Temple and Schur bounds for V₄ as a triangle with a dangling site

Sites 1, 3, 4 are V⁴⁺ (s = 1/2); site 2 is V³⁺ (s = 1). H = Σ J Sᵢ·Sⱼ over 4 bonds (model values, cm⁻¹):
J = 200 on 1–3
J = 100 on 3–4
J = 40 on 1–2
J = 30 on 2–3
Bound E(S), the lowest energy of total spin S, and find the ground state's spin.

Bounds are rounded outwards (lower ones down, upper ones up), and the terms of Schur's sum are rounded up. Errors and differences come from the printed numbers.

With S(…) summing spins, H is H₀ = 200 S₁·S₃ + 30 S(1,3)·S₂ plus V = 10 S₁·S₂ + 100 S₃·S₄. If S(1,3) and S(1,2,3) have spins a and b, H₀ has Kambe's levels ε = 85 a(a+1) + 15 b(b+1) − 180. Piece by piece,
  10 S₁·S₂ ≥ −10×(1/2)×(1 + 1) = −10
  100 S₃·S₄ ≥ −100×(1/2)×(1/2 + 1) = −75
So V ≥ −10 − 75 = −85.

By Weyl, a sector's nth level is at least its nth ε − 85; ρ is this bound for n = 2. Its first Kambe state has ⟨H⟩ = η ≥ E, where each bond of V adds J × projection factors × the dot product of the groups it joins. V's squared elements w to other states follow from 6j symbols, and only nonzero ones are listed. Temple gives E ≥ η − Σw/(ρ − η) if η < ρ. The Schur complement gives E ≥ L if L < ρ and Σ w/(ε − 85 − L) ≤ η − L.

S = 1/2, 3 multiplets: (a, b) = (0, 1) at ε = −150, (1, 0) at −10, (1, 1) at 20.
  η = −150 + 0 + 0 = −150, and ρ = −95.
  To (1, 0) at −10: w = 100²×1/16 = 625
  To (1, 1) at 20: w = (2×10 + 100)²×1/8 = 1800
  Temple: E ≥ −150 − 2425/55 ≥ −194.1.
  Schur: L = −174.4 works, as 625/79.4 + 1800/109.4 ≤ 7.88 + 16.46 = 24.34 ≤ 24.4.

S = 3/2, 3 multiplets: (a, b) = (0, 1) at ε = −150, (1, 1) at 20, (1, 2) at 80.
  η = −150 + 0 + 0 = −150, and ρ = −65.
  To (1, 1) at 20: w = (4×10 − 100)²×1/32 = 112.5
  To (1, 2) at 80: w = 100²×5/32 = 1562.5
  Temple: E ≥ −150 − 1675/85 ≥ −169.8.
  Schur: L = −161.2 works, as 112.5/96.2 + 1562.5/156.2 ≤ 1.17 + 10.01 = 11.18 ≤ 11.2.

Diagonalization certifies −169.63 ≤ E(1/2) ≤ −169.62. Errors from that upper end, relative to η − E ≈ −150 + 169.62 = 19.62, with Schur and Ritz keeping the lowest Kambe states exactly:
  Weyl: ≥ −235 (333%)
  Temple: ≥ −194.1 (125%)
  1 state: ≥ −174.4 (24%), ≤ −150 (100%)
  2 states: ≥ −176.4 (35%), ≤ −154.6 (77%)
Schur's bound holds at every size, but need not rise with it.

For other spins Weyl gives E(5/2) ≥ −5 from (1, 2). So S = 1/2 is lowest, by between −161.2 + 169.62 = 8.42 and −150 + 169.63 = 19.63 cm⁻¹.